# Aronszajn's intermediate Hamiltonians, which keep a few squares of a positive perturbation: 8 electrons in 5 orbitals of [O=CHO···H···H]⁻ with H1 1.01 Å from O2 and 1.48 Å from H6

The reacting complex [O=CHO···H···H]⁻, with H1 1.01 Å from O2 and 1.48 Å from H6, in a straight line. We keep 8 electrons in 5 localized RHF/6-31G orbitals, and freeze the other 18. Filled in the mean field: 1 = σ(H1–O2), 2 = sp(O2), 3 = p(O2), 4 = s(H6). Empty: 5 = σ*(O2–H1–H6). The exchange integrals (pq|pq) listed below are rounded up, to keep the repulsion positive.

H = Σ h_pq E_pq + ½ Σ (pq|rs) (E_pq E_rs − δ_qr E_ps), where E_pq = a†_p↑ a_q↑ + a†_p↓ a_q↓. It is defined by these rounded integrals, in millihartree, with h_pq = h_qp and (pq|rs) = (qp|rs) = (rs|pq). Any others are zero.
h11 = −4601, h22 = −4288, h33 = −3958, h44 = −2008, h55 = −2831, h12 = −274, h15 = −556, h24 = −19, h25 = −68, h45 = 389
(11|11) = 869, (11|22) = 611, (11|33) = 638, (11|44) = 287, (11|55) = 654, (22|22) = 880, (22|33) = 667, (22|44) = 212, (22|55) = 462, (33|33) = 690, (33|44) = 221, (33|55) = 468, (44|44) = 522, (44|55) = 384, (55|55) = 638
(12|12) = 38, (13|13) = 63, (14|14) = 9, (15|15) = 152, (23|23) = 75, (24|24) = 2, (25|25) = 26, (34|34) = 1, (35|35) = 17, (45|45) = 70
(11|12) = 26, (11|14) = −12, (11|15) = 111, (11|24) = −3, (11|25) = 38, (11|45) = −108, (22|12) = 33, (22|14) = −25, (22|15) = 152, (22|24) = 16, (22|25) = −12, (22|45) = −71, (33|12) = 22, (33|14) = −22, (33|15) = 140, (33|24) = 8, (33|25) = 1, (33|45) = −71, (44|12) = −1, (44|14) = 7, (44|15) = −51, (44|24) = −10, (44|25) = 16, (44|45) = 67, (55|12) = 7, (55|14) = 15, (55|15) = −19, (55|24) = −9, (55|25) = 37, (55|45) = −74
(12|14) = −3, (12|15) = 18, (12|24) = −3, (12|25) = 22, (13|23) = 36, (13|34) = −4, (13|35) = 25, (14|15) = −34, (14|24) = −2, (14|25) = 4, (14|45) = −9, (15|24) = 7, (15|25) = −9, (15|45) = 2, (23|34) = −1, (23|35) = 12, (24|25) = −6, (25|45) = −7, (34|35) = −3

Proved bounds are rounded outwards, and the gaps between them come from the printed numbers. Means, estimates and other approximate numbers below are rounded one at a time, so a list of them can miss its exact total in the last digit, and one that shows as zero may just be small.

Let E be the lowest energy of 8 electrons in a singlet. The plan is to write H = B + V, where B's spectrum is known and V is positive, and then to keep just enough of V. We use the whole space to decide what to keep. But the proof needs V's action on only a few states, so it also works when there are infinitely many, provided that B has only finitely many levels, and no continuum, below E. Write n1 = E_11, T12 = E_12 + E_21 and so on.

## A trial state

H is small enough to diagonalize numerically, so we use the ground state and its energy to choose a short trial state, allowing up to nine configurations and 30 determinants in all. For an upper bound, mix these configurations, where |↑↓222⟩ means a†_1↑ a†_2↓ a†_3↑ a†_3↓ a†_4↑ a†_4↓ a†_5↑ a†_5↓ acting on the vacuum, and so on:
φ1 = |22220⟩
φ2 = |02222⟩
φ3 = |22202⟩
φ4 = |↑↓222⟩ − |↓↑222⟩
φ5 = |20222⟩
The determinant |22220⟩ has the energy −2·4601 − 2·4288 − 2·3958 − 2·2008 + 869 + 880 + 690 + 522 + 4·611 + 4·638 + 4·287 + 4·667 + 4·212 + 4·221 − 2·38 − 2·63 − 2·9 − 2·75 − 2·2 − 2·1 = −16581. By the Slater–Condon rules, the lower triangle of ⟨φi|H + 16581|φj⟩ is
φ1: 0
φ2: 152, 2415
φ3: 70, 9, 1560
φ4: 18, −420, 4, 4452
φ5: 26, 38, 2, −434, 2488
Take ψ = 100 φ1 − 6 φ2 − 4 φ3 − φ4 − φ5. Then ⟨ψ|H + 16581|ψ⟩ = −133332 and ⟨ψ|ψ⟩ = 10055, so E ≤ −16581 − 133332/10055 ≤ −16594.2.

## Choosing the solvable part

Taking V to be the whole repulsion would leave a lowest energy of about −31699, which is far too low. So put only the repulsion of the density's fluctuation into V. That is ½ Σ (pq|rs) δE_pq δE_rs, with each δE measured from its mean in φ1, and an exact Cholesky factorization shows that it is a sum of squares. What it leaves of H is
−16466 − 356.5 n1 − 58.5 n2 + 51 n3 + 174 n4 + 653.5 n5 − 156 T12 − 99 T14 + 83 T15 + 5.5 T24 − 9.5 T25 + 48 T45
Squaring a_p ± a_q and its adjoint bounds each ±T_pq by n_p + n_q, by 4 − n_p − n_q, and so by 2. Use the first if φ1 has fewer than two electrons in p and q, the second if it has more, and otherwise 2. Putting those squares into V too leaves
B = −17789 − 101.5 n1 + 103 n2 + 51 n3 + 278.5 n4 + 653.5 n5

From here on, measure energies from −16581, so that the upper bound from ψ is −13.2. With the occupations written in a row, the lowest of B's 15 singlet levels are
−546 for 22220, −171 for 22211, 4.5 for 21221, 56.5 for 22121, 204 for 22202
Each square that we keep will have rank one, so adding it to B can lift only one level past a given energy. So a tight bound needs a square for each level of B below E. If no level lies between E and the energy of ψ, that is two squares.

## Keeping one square

Since V = H − B is positive, the Cauchy–Schwarz inequality gives V ≥ V|ψ⟩⟨ψ|V/⟨ψ|V|ψ⟩. More generally, for several states u,
V ≥ Σ V|u_j⟩ (S⁻¹)_jk ⟨u_k|V, with S_jk = ⟨u_j|V|u_k⟩,
because the difference is (1 − R)† V (1 − R), for R = Σ |u_j⟩ (S⁻¹)_jk ⟨u_k|V. Call B plus the right-hand side H′. It acts on each u just as H does, so it is best to start with a good trial state.
For the normalized ψ, V has a mean of about 526, and Vψ has a length of about 537, with 98% of its weight on 22220 and 1.6% on 02222, leaving out any smaller parts.

The lowest levels of H′ are now about −171.1, −14.6 and 4.7. In its lowest state, the part of V that has been left out has a mean of about 824.7.

## The second square

Let w be the lowest state of H′, normalized, and V′ the part of V that is left out. Adding a state χ to the u raises the energy of w by ⟨χ|V′|w⟩²/⟨χ|V′|χ⟩, but the lowest level can't rise past the present second one. For each new square, we evaluate that formula for every configuration of up to six determinants that the u don't already span. The leading candidates are those in the top three, either by that formula or by their weight in w. Here are the leading candidates out of 15 configurations, with computed values.

|22220⟩: weight 0.000 in w, raises its energy by 3.4, new lowest level −169.9
|222↑↓⟩ − |222↓↑⟩: weight 1.000 in w, raises its energy by 824.7, new lowest level −14.7
|22202⟩: weight 0.000 in w, raises its energy by 29.9, new lowest level −164.7
|↑222↓⟩ − |↓222↑⟩: weight 0.000 in w, raises its energy by 6.3, new lowest level −169.5
|02222⟩: weight 0.000 in w, raises its energy by 1.5, new lowest level −170.4

Take χ1 = |222↑↓⟩ − |222↓↑⟩. For the normalized χ1, V has a mean of about 825, and Vχ1 has a length of about 856, with 93% of its weight on 22211 and 5.5% on 22202, leaving out any smaller parts.

The lowest levels of H′ are now about −14.7, 4.7 and 56.5. In its lowest state, the part of V that has been left out has a mean of about 11.9.
The lowest level is now within about 12% of the upper bound, which is our rule for stopping.

## Proving the bound

Completing squares in two different orders shows that the number of levels of H′ below L is the number of levels of B below L, less the number of negative eigenvalues of the Weinstein–Aronszajn matrix
W_jk = S_jk + ⟨u_j|V (B − L)⁻¹ V|u_k⟩.
Take L = −14.8, which has two levels of B below it. With the states as written, and not normalized, the lower triangle of W is about
ψ: −2286
χ1: −2918, −6621
Gaussian elimination in exact arithmetic, on the unrounded matrix, gives pivots of about −2286 and −2895, of which two are negative. So H′ has no level below L, and E ≥ −16581 − 14.8 = −16595.8.

## Result

So −16595.8 ≤ E ≤ −16594.2 is proved for this Hamiltonian. The window is 1.6 millihartree wide, against the 13.2 by which the upper bound lies below the mean-field determinant. Diagonalizing in floating point gives E ≈ −16594.6, which isn't part of the proof.

# The same method for 8 electrons in 5 orbitals of [O=CHO···H···H]⁻ with H1 1.67 Å from O2 and 0.82 Å from H6

The reacting complex [O=CHO···H···H]⁻, with H1 1.67 Å from O2 and 0.82 Å from H6, in a straight line. It lies in the xy plane. Bond lengths in Å: O2–C 1.32. We keep 8 electrons in 5 localized RHF/6-31G orbitals, and freeze the other 18. Filled in the mean field: 1 = p(O2), 2 = sp(O2), 3 = πz(O2–C), 4 = σ(H1–H6). Empty: 5 = σ*(H1–H6). The exchange integrals (pq|pq) listed below are rounded up, to keep the repulsion positive.

H = Σ h_pq E_pq + ½ Σ (pq|rs) (E_pq E_rs − δ_qr E_ps), where E_pq = a†_p↑ a_q↑ + a†_p↓ a_q↓. It is defined by these rounded integrals, in units of 5 millihartree, with h_pq = h_qp and (pq|rs) = (qp|rs) = (rs|pq). Any others are zero.
h11 = −785, h22 = −896, h33 = −744, h44 = −484, h55 = −409, h12 = −11, h14 = −14, h15 = 58, h24 = −20, h25 = 53, h45 = −67
(11|11) = 144, (11|22) = 140, (11|33) = 123, (11|44) = 51, (11|55) = 65, (22|22) = 169, (22|33) = 129, (22|44) = 52, (22|55) = 66, (33|33) = 128, (33|44) = 46, (33|55) = 57, (44|44) = 124, (44|55) = 120, (55|55) = 128
(12|12) = 24, (13|13) = 7, (14|14) = 2, (15|15) = 7, (23|23) = 20, (24|24) = 1, (25|25) = 5, (35|35) = 1, (45|45) = 32
(11|12) = −2, (11|15) = −17, (11|24) = 2, (11|25) = −11, (11|45) = 13, (22|15) = −16, (22|24) = 2, (22|25) = −17, (22|45) = 13, (33|12) = −1, (33|15) = −15, (33|24) = 2, (33|25) = −11, (33|45) = 10, (44|12) = 7, (44|14) = 1, (44|15) = 11, (44|24) = −2, (44|25) = 5, (44|45) = −2, (55|12) = 10, (55|14) = 3, (55|15) = 10, (55|24) = −1, (55|25) = 3, (55|45) = 8
(12|14) = 2, (12|15) = 1, (12|25) = −3, (12|45) = 3, (13|35) = −1, (14|15) = 1, (14|24) = 1, (14|45) = 5, (15|25) = 4, (15|45) = 1, (23|35) = −2, (24|45) = 3, (25|45) = −1

Let E be the lowest energy of 8 electrons in a singlet.

## A trial state

H is small enough to diagonalize numerically, so we use the ground state and its energy to choose a short trial state, allowing up to nine configurations and 30 determinants in all. For an upper bound, mix these configurations, where |↑↓222⟩ means a†_1↑ a†_2↓ a†_3↑ a†_3↓ a†_4↑ a†_4↓ a†_5↑ a†_5↓ acting on the vacuum, and so on:
φ1 = |22220⟩
φ2 = |22202⟩
φ3 = |02222⟩
φ4 = |↑↓222⟩ − |↓↑222⟩
φ5 = |20222⟩
The determinant |22220⟩ has the energy −2·785 − 2·896 − 2·744 − 2·484 + 144 + 169 + 128 + 124 + 4·140 + 4·123 + 4·51 + 4·129 + 4·52 + 4·46 − 2·24 − 2·7 − 2·2 − 2·20 − 2·1 = −3197. By the Slater–Condon rules, the lower triangle of ⟨φi|H + 3197|φj⟩ is
φ1: 0
φ2: 32, 290
φ3: 7, 2, 442
φ4: −8, −2, 32, 1084
φ5: 5, 1, 24, 28, 627
Take ψ = 200 φ1 − 22 φ2 − 3 φ3 + 2 φ4 − 2 φ5. Then ⟨ψ|H + 3197|ψ⟩ = −149010 and ⟨ψ|ψ⟩ = 40505, so E ≤ −3197 − 149010/40505 ≤ −3200.67.

## Choosing the solvable part

Taking V to be the whole repulsion would leave a lowest energy of about −5923, which is far too low. So put only the repulsion of the density's fluctuation into V. That is ½ Σ (pq|rs) δE_pq δE_rs, with each δE measured from its mean in φ1, and an exact Cholesky factorization shows that it is a sum of squares. What it leaves of H is
−3294 + 39 n1 − 25.5 n2 + 30 n3 − 17.5 n4 + 120.5 n5 − 4.5 T12 − 13 T14 − 13 T15 − 12.5 T24 − 9 T25 − 2.5 T45
Squaring a_p ± a_q and its adjoint bounds each ±T_pq by n_p + n_q, by 4 − n_p − n_q, and so by 2. Use the first if φ1 has fewer than two electrons in p and q, the second if it has more, and otherwise 2. Putting those squares into V too leaves
B = −3463 + 56.5 n1 − 8.5 n2 + 30 n3 + 8 n4 + 120.5 n5

From here on, measure energies from −3197, so that the upper bound from ψ is −3.67. With the occupations written in a row, the lowest of B's 15 singlet levels are
−94 for 22220, −30 for 12221, −3.5 for 22121, 18.5 for 22211, 34 for 02222
Each square that we keep will have rank one, so adding it to B can lift only one level past a given energy. So a tight bound needs a square for each level of B below E. If no level lies between E and the energy of ψ, that is two squares.

## Keeping one square

For the normalized ψ, V has a mean of about 87.5, and Vψ has a length of about 90.9, with 97% of its weight on 22220 and 2.5% on 22202, leaving out any smaller parts.

The lowest levels of H′ are now about −30.00, −3.87 and −3.50. In its lowest state, the part of V that has been left out has a mean of about 187.00.

## The second square

Here are the leading candidates out of 15 configurations, with computed values.

|22220⟩: weight 0.000 in w, raises its energy by 0.00, new lowest level −30.00
|222↑↓⟩ − |222↓↑⟩: weight 0.000 in w, raises its energy by 0.94, new lowest level −29.77
|↑222↓⟩ − |↓222↑⟩: weight 1.000 in w, raises its energy by 187.00, new lowest level −3.87
|02222⟩: weight 0.000 in w, raises its energy by 3.57, new lowest level −29.52

Take χ1 = |↑222↓⟩ − |↓222↑⟩. For the normalized χ1, V has a mean of about 187.0, and Vχ1 has a length of about 191.9, with 95% of its weight on 12221 and 4.0% on 02222, leaving out any smaller parts.

The lowest levels of H′ are now about −3.87, −3.50 and 18.23. In its lowest state, the part of V that has been left out has a mean of about 0.65.
The lowest level is now within about 12% of the upper bound, which is our rule for stopping.

## Proving the bound

Take L = −3.87, which has two levels of B below it. With the states as written, and not normalized, the lower triangle of W is about
ψ: −93.4
χ1: 206, −2208
Gaussian elimination in exact arithmetic, on the unrounded matrix, gives pivots of about −93 and −1753, of which two are negative. So H′ has no level below L, and E ≥ −3197 − 3.87 = −3200.87.

## Result

So −3200.87 ≤ E ≤ −3200.67 is proved for this Hamiltonian. The window is 0.20 wide (about 1.0 millihartree), against the 3.67 by which the upper bound lies below the mean-field determinant. Diagonalizing in floating point gives E ≈ −3200.73, which isn't part of the proof.

# The same method for 8 electrons in 5 orbitals of [O=CHO···H···H]⁻ with H1 2.26 Å from O2 and 0.78 Å from H6

The reacting complex [O=CHO···H···H]⁻, with H1 2.26 Å from O2 and 0.78 Å from H6, in a straight line. It lies in the xy plane. Bond lengths in Å: O2–C 1.32. We keep 8 electrons in 5 localized RHF/6-31G orbitals, and freeze the other 18. Filled in the mean field: 1 = p(O2), 2 = sp(O2), 3 = πz(O2–C), 4 = σ(H1–H6). Empty: 5 = σ*(H1–H6). The exchange integrals (pq|pq) listed below are rounded up, to keep the repulsion positive.

H = Σ h_pq E_pq + ½ Σ (pq|rs) (E_pq E_rs − δ_qr E_ps), where E_pq = a†_p↑ a_q↑ + a†_p↓ a_q↓. It is defined by these rounded integrals, in units of 5 millihartree, with h_pq = h_qp and (pq|rs) = (qp|rs) = (rs|pq). Any others are zero.
h11 = −761, h22 = −870, h33 = −720, h44 = −442, h55 = −329, h12 = −7, h14 = −4, h15 = 38, h24 = −8, h25 = 27, h45 = −45
(11|11) = 145, (11|22) = 140, (11|33) = 122, (11|44) = 41, (11|55) = 46, (22|22) = 169, (22|33) = 128, (22|44) = 41, (22|55) = 47, (33|33) = 127, (33|44) = 37, (33|55) = 42, (44|44) = 127, (44|55) = 123, (55|55) = 128
(12|12) = 23, (13|13) = 7, (14|14) = 1, (15|15) = 3, (23|23) = 20, (24|24) = 1, (25|25) = 2, (35|35) = 1, (45|45) = 34
(11|15) = −11, (11|24) = 1, (11|25) = −6, (11|45) = 8, (22|12) = −1, (22|15) = −10, (22|24) = 1, (22|25) = −9, (22|45) = 8, (33|12) = −1, (33|15) = −9, (33|24) = 1, (33|25) = −5, (33|45) = 7, (44|12) = 5, (44|15) = 6, (44|24) = −2, (44|25) = 2, (44|45) = −1, (55|12) = 6, (55|15) = 6, (55|24) = −1, (55|25) = 2, (55|45) = 5
(12|14) = 1, (12|25) = −2, (12|45) = 2, (13|35) = −1, (14|45) = 2, (15|25) = 1, (23|35) = −1, (24|45) = 1, (25|45) = −1

Let E be the lowest energy of 8 electrons in a singlet.

## A trial state

H is small enough to diagonalize numerically, so we use the ground state and its energy to choose a short trial state, allowing up to nine configurations and 30 determinants in all. For an upper bound, mix these configurations, where |↑222↓⟩ means a†_1↑ a†_2↑ a†_2↓ a†_3↑ a†_3↓ a†_4↑ a†_4↓ a†_5↓ acting on the vacuum, and so on:
φ1 = |22220⟩
φ2 = |22202⟩
φ3 = |↑222↓⟩ − |↓222↑⟩
The determinant |22220⟩ has the energy −2·761 − 2·870 − 2·720 − 2·442 + 145 + 169 + 127 + 127 + 4·140 + 4·122 + 4·41 + 4·128 + 4·41 + 4·37 − 2·23 − 2·7 − 2·1 − 2·20 − 2·1 = −3086. By the Slater–Condon rules, the lower triangle of ⟨φi|H + 3086|φj⟩ is
φ1: 0
φ2: 34, 283
φ3: 4, −4, 296
Take ψ = 50 φ1 − 6 φ2 − φ3. Then ⟨ψ|H + 3086|ψ⟩ = −10364 and ⟨ψ|ψ⟩ = 2538, so E ≤ −3086 − 10364/2538 ≤ −3090.08.

## Choosing the solvable part

Taking V to be the whole repulsion would leave a lowest energy of about −5626, which is far too low. So put only the repulsion of the density's fluctuation into V. That is ½ Σ (pq|rs) δE_pq δE_rs, with each δE measured from its mean in φ1, and an exact Cholesky factorization shows that it is a sum of squares. What it leaves of H is
−3172 + 45.5 n1 − 21.5 n2 + 30.5 n3 − 31.5 n4 + 103 n5 − T12 − 4 T14 − 7 T15 − 5.5 T24 − 5.5 T25 − 3 T45
Squaring a_p ± a_q and its adjoint bounds each ±T_pq by n_p + n_q, by 4 − n_p − n_q, and so by 2. Use the first if φ1 has fewer than two electrons in p and q, the second if it has more, and otherwise 2. Putting those squares into V too leaves
B = −3245 + 50.5 n1 − 15 n2 + 30.5 n3 − 22 n4 + 103 n5

From here on, measure energies from −3086, so that the upper bound from ψ is −4.08. With the occupations written in a row, the lowest of B's 15 singlet levels are
−71 for 22220, −18.5 for 12221, 1.5 for 22121, 34 for 02222, 47 for 21221
Each square that we keep will have rank one, so adding it to B can lift only one level past a given energy. So a tight bound needs a square for each level of B below E. If no level lies between E and the energy of ψ, that is two squares.

## Keeping one square

For the normalized ψ, V has a mean of about 63.3, and Vψ has a length of about 69.8, with 90% of its weight on 22220 and 9.4% on 22202, leaving out any smaller parts.

The lowest levels of H′ are now about −18.63, −4.21 and 1.50. In its lowest state, the part of V that has been left out has a mean of about 165.37.

## The second square

Here are the leading candidates out of 15 configurations, with computed values.

|22220⟩: weight 0.011 in w, raises its energy by 13.17, new lowest level −9.81
|22202⟩: weight 0.000 in w, raises its energy by 0.04, new lowest level −18.60
|↑222↓⟩ − |↓222↑⟩: weight 0.989 in w, raises its energy by 165.36, new lowest level −4.33
|02222⟩: weight 0.000 in w, raises its energy by 1.47, new lowest level −18.47

Take χ1 = |↑222↓⟩ − |↓222↑⟩. For the normalized χ1, V has a mean of about 166.5, and Vχ1 has a length of about 169.1, with 97% of its weight on 12221 and 2.5% on 02222, leaving out any smaller parts.

The lowest levels of H′ are now about −4.33, 1.50 and 32.28. In its lowest state, the part of V that has been left out has a mean of about 1.86.
The lowest level is now within about 12% of the upper bound, which is our rule for stopping.

## Proving the bound

Take L = −4.34, which has two levels of B below it. With the states as written, and not normalized, the lower triangle of W is about
ψ: −340
χ1: 1059, −3542
Gaussian elimination in exact arithmetic, on the unrounded matrix, gives pivots of about −340 and −240, of which two are negative. So H′ has no level below L, and E ≥ −3086 − 4.34 = −3090.34.

## Result

So −3090.34 ≤ E ≤ −3090.08 is proved for this Hamiltonian. The window is 0.26 wide (about 1.3 millihartree), against the 4.08 by which the upper bound lies below the mean-field determinant. Diagonalizing in floating point gives E ≈ −3090.14, which isn't part of the proof.

# The same method for one B=N bond and one lone pair of the molecule B=NOC with its B–N–O angle at 85°

The molecule CH₄BNO (SMILES B=NOC), with its B–N–O angle set to 85°. Bond lengths in Å: B–N 1.24. We keep 6 electrons in 5 localized RHF/cc-pVDZ orbitals, and freeze the other 24. Filled in the mean field: 1 = σ(B–N), 2 = sp(N), 3 = π(B–N). Empty: 4 = π*(B–N), 5 = σ*(B–N). The exchange integrals (pq|pq) listed below are rounded up, to keep the repulsion positive.

H = Σ h_pq E_pq + ½ Σ (pq|rs) (E_pq E_rs − δ_qr E_ps), where E_pq = a†_p↑ a_q↑ + a†_p↓ a_q↓. It is defined by these rounded integrals, in millihartree, with h_pq = h_qp and (pq|rs) = (qp|rs) = (rs|pq). Any others are zero.
h11 = −3931, h22 = −3301, h33 = −2999, h44 = −2374, h55 = −2254, h12 = −57, h15 = 504, h25 = 35, h34 = 551
(11|11) = 813, (11|22) = 540, (11|33) = 580, (11|44) = 513, (11|55) = 662, (22|22) = 746, (22|33) = 506, (22|44) = 446, (22|55) = 488, (33|33) = 525, (33|44) = 472, (33|55) = 512, (44|44) = 476, (44|55) = 484, (55|55) = 589
(12|12) = 42, (13|13) = 87, (14|14) = 28, (15|15) = 134, (23|23) = 40, (24|24) = 39, (25|25) = 28, (34|34) = 131, (35|35) = 35, (45|45) = 45
(11|12) = −45, (11|15) = −115, (11|25) = −31, (11|34) = −87, (22|12) = 42, (22|15) = −123, (22|25) = 28, (22|34) = −169, (33|12) = −7, (33|15) = −73, (33|25) = −15, (33|34) = −90, (44|12) = −14, (44|15) = −32, (44|25) = −22, (44|34) = −30, (55|12) = −32, (55|15) = −76, (55|25) = −25, (55|34) = −53
(12|15) = −19, (12|34) = −30, (13|14) = −16, (13|23) = 22, (13|24) = −35, (13|35) = −2, (13|45) = 54, (14|23) = −19, (14|24) = 13, (14|35) = 28, (14|45) = −2, (15|25) = −18, (15|34) = 99, (23|24) = −35, (23|35) = −11, (23|45) = 8, (24|35) = 2, (24|45) = −21, (25|34) = −21, (35|45) = 6

Let E be the lowest energy of 6 electrons in a singlet.

## A trial state

H is small enough to diagonalize numerically, so we use the ground state and its energy to choose a short trial state, allowing up to nine configurations and 30 determinants in all. For an upper bound, mix these configurations, where |22↑↓0⟩ means a†_1↑ a†_1↓ a†_2↑ a†_2↓ a†_3↑ a†_4↓ acting on the vacuum, and so on:
φ1 = |22200⟩
φ2 = |22020⟩
φ3 = |↑2↑↓↓⟩ − 2|↑2↓↑↓⟩ + |↑2↓↓↑⟩ + |↓2↑↑↓⟩ − 2|↓2↑↓↑⟩ + |↓2↓↑↑⟩
φ4 = |02202⟩
φ5 = |2↑↑↓↓⟩ − |2↑↓↑↓⟩ − |2↓↑↓↑⟩ + |2↓↓↑↑⟩
φ6 = |20220⟩
φ7 = |22002⟩
φ8 = |22↑↓0⟩ − |22↓↑0⟩
φ9 = |02022⟩
The determinant |22200⟩ has the energy −2·3931 − 2·3301 − 2·2999 + 813 + 746 + 525 + 4·540 + 4·580 + 4·506 − 2·42 − 2·87 − 2·40 = −12212. By the Slater–Condon rules, the lower triangle of ⟨φi|H + 12212|φj⟩ is
φ1: 0
φ2: 131, 813
φ3: 594, 270, 23610
φ4: 134, 0, 270, 2782
φ5: −88, −100, 594, 0, 6086
φ6: 39, 40, 0, 0, −20, 1186
φ7: 35, 45, −324, 87, −20, 0, 1740
φ8: 0, 120, 240, 0, −4, 70, 12, 1018
φ9: 0, 134, 594, 131, 0, 0, 28, 0, 3613
Take ψ = 200 φ1 − 29 φ2 − 5 φ3 − 9 φ4 + 3 φ5 − 6 φ6 − 4 φ7 + 5 φ8 + 2 φ9. Then ⟨ψ|H + 12212|ψ⟩ = −1743807 and ⟨ψ|ψ⟩ = 41364, so E ≤ −12212 − 1743807/41364 ≤ −12254.1.

## Choosing the solvable part

Taking V to be the whole repulsion would leave a lowest energy of about −21384, which is far too low. So put only the repulsion of the density's fluctuation into V. That is ½ Σ (pq|rs) δE_pq δE_rs, with each δE measured from its mean in φ1, and an exact Cholesky factorization shows that it is a sum of squares. What it leaves of H is
−10672 − 617 n1 − 164.5 n2 − 186 n3 + 128.5 n4 + 654.5 n5 − 84 T12 − 20.5 T15 + 23 T25 − 58.5 T34
Squaring a_p ± a_q and its adjoint bounds each ±T_pq by n_p + n_q, by 4 − n_p − n_q, and so by 2. Use the first if φ1 has fewer than two electrons in p and q, the second if it has more, and otherwise 2. Putting those squares into V too leaves
B = −11212 − 533 n1 − 80.5 n2 − 186 n3 + 128.5 n4 + 654.5 n5

From here on, measure energies from −12212, so that the upper bound from ψ is −42.1. With the occupations written in a row, the lowest of B's 50 singlet levels are
−599 for 22200, −390 for 21210, −284.5 for 22110, −181 for 20220, −75.5 for 21120, 30 for 22020, 62.5 for 12210, 136 for 21201
Each square that we keep will have rank one, so adding it to B can lift only one level past a given energy. So a tight bound needs a square for each level of B below E. If no level lies between E and the energy of ψ, that is five squares.

## Keeping one square

For the normalized ψ, V has a mean of about 526, and Vψ has a length of about 561, with 95% of its weight on 22200, 2.0% on 02202 and 1.6% on 12111, leaving out any smaller parts.

The lowest levels of H′ are now about −390.0, −284.7 and −181.2. In its lowest state, the part of V that has been left out has a mean of about 857.0.

## The second square

Here are the leading candidates out of 50 configurations, with computed values.

|22200⟩: weight 0.000 in w, raises its energy by 0.0, new lowest level −390.0
|22↑↓0⟩ − |22↓↑0⟩: weight 0.000 in w, raises its energy by 0.0, new lowest level −390.0
|2↑2↓0⟩ − |2↓2↑0⟩: weight 1.000 in w, raises its energy by 857.0, new lowest level −284.7
|2↑↓20⟩ − |2↓↑20⟩: weight 0.000 in w, raises its energy by 30.7, new lowest level −382.9
|↑22↓0⟩ − |↓22↑0⟩: weight 0.000 in w, raises its energy by 23.8, new lowest level −381.5

Take χ1 = |2↑2↓0⟩ − |2↓2↑0⟩. For the normalized χ1, V has a mean of about 857, and Vχ1 has a length of about 918, with 87% of its weight on 21210, 3.6% on 21120, 2.2% on 12210 and 2.1% on 01212, leaving out any smaller parts.

The lowest levels of H′ are now about −284.7, −181.2 and −96.1. In its lowest state, the part of V that has been left out has a mean of about 793.0.

## The third square

|22200⟩: weight 0.002 in w, raises its energy by 4.0, new lowest level −283.6
|22↑↓0⟩ − |22↓↑0⟩: weight 0.998 in w, raises its energy by 792.9, new lowest level −181.7
|20220⟩: weight 0.000 in w, raises its energy by 1.5, new lowest level −284.6
|↑220↓⟩ − |↓220↑⟩: weight 0.000 in w, raises its energy by 23.1, new lowest level −273.7
|↑202↓⟩ − |↓202↑⟩: weight 0.000 in w, raises its energy by 26.3, new lowest level −270.4

Take χ2 = |22↑↓0⟩ − |22↓↑0⟩. For the normalized χ2, V has a mean of about 794, and Vχ2 has a length of about 848, with 87% of its weight on 22110, 4.0% on 12021, 2.9% on 12201 and 2.5% on 02112, leaving out any smaller parts.

The lowest levels of H′ are now about −181.7, −96.1 and −44.6. In its lowest state, the part of V that has been left out has a mean of about 1358.5.

## The fourth square

|22200⟩: weight 0.002 in w, raises its energy by 73.6, new lowest level −163.2
|22020⟩: weight 0.000 in w, raises its energy by 2.3, new lowest level −181.3
|20220⟩: weight 0.992 in w, raises its energy by 1358.4, new lowest level −96.1
|↑↓220⟩ − |↓↑220⟩: weight 0.000 in w, raises its energy by 58.8, new lowest level −164.9

Take χ3 = |20220⟩. For the normalized χ3, V has a mean of about 1367, and Vχ3 has a length of about 1425, with 92% of its weight on 20220, 3.3% on 10221 and 3.2% on 11220, leaving out any smaller parts.

The lowest levels of H′ are now about −96.1, −44.6 and 25.5. In its lowest state, the part of V that has been left out has a mean of about 864.5.

## The fifth square

|2↑↓20⟩ − |2↓↑20⟩: weight 0.884 in w, raises its energy by 856.4, new lowest level −44.6
|202↑↓⟩ − |202↓↑⟩: weight 0.000 in w, raises its energy by 1.4, new lowest level −95.8
|↑22↓0⟩ − |↓22↑0⟩: weight 0.009 in w, raises its energy by 15.3, new lowest level −93.6
|↑2↓20⟩ − |↓2↑20⟩: weight 0.000 in w, raises its energy by 23.4, new lowest level −88.6
2|↑↑↓2↓⟩ − |↑↓↑2↓⟩ − |↑↓↓2↑⟩ − |↓↑↑2↓⟩ − |↓↑↓2↑⟩ + 2|↓↓↑2↑⟩: weight 0.000 in w, raises its energy by 17.3, new lowest level −87.9

Take χ4 = |2↑↓20⟩ − |2↓↑20⟩. For the normalized χ4, V has a mean of about 986, and Vχ4 has a length of about 1051, with 88% of its weight on 21120, 3.2% on 11121, 2.7% on 21210 and 2.1% on 12120, leaving out any smaller parts.

The lowest levels of H′ are now about −44.6, 25.5 and 40.6. In its lowest state, the part of V that has been left out has a mean of about 3.3.
The lowest level is now within about 12% of the upper bound, which is our rule for stopping.

## Proving the bound

Take L = −44.7, which has five levels of B below it. With the states as written, and not normalized, the lower triangle of W is about
ψ: −6097
χ1: 0, −4035
χ2: −1240, 0, −3318
χ3: 5410, 0, −724, −12049
χ4: 0, 11362, 0, 0, −60946
Gaussian elimination in exact arithmetic, on the unrounded matrix, gives pivots of about −6097, −4035, −3065, −6163 and −28955, of which five are negative. So H′ has no level below L, and E ≥ −12212 − 44.7 = −12256.7.

## Result

So −12256.7 ≤ E ≤ −12254.1 is proved for this Hamiltonian. The window is 2.6 millihartree wide, against the 42.1 by which the upper bound lies below the mean-field determinant. Diagonalizing in floating point gives E ≈ −12255.3, which isn't part of the proof.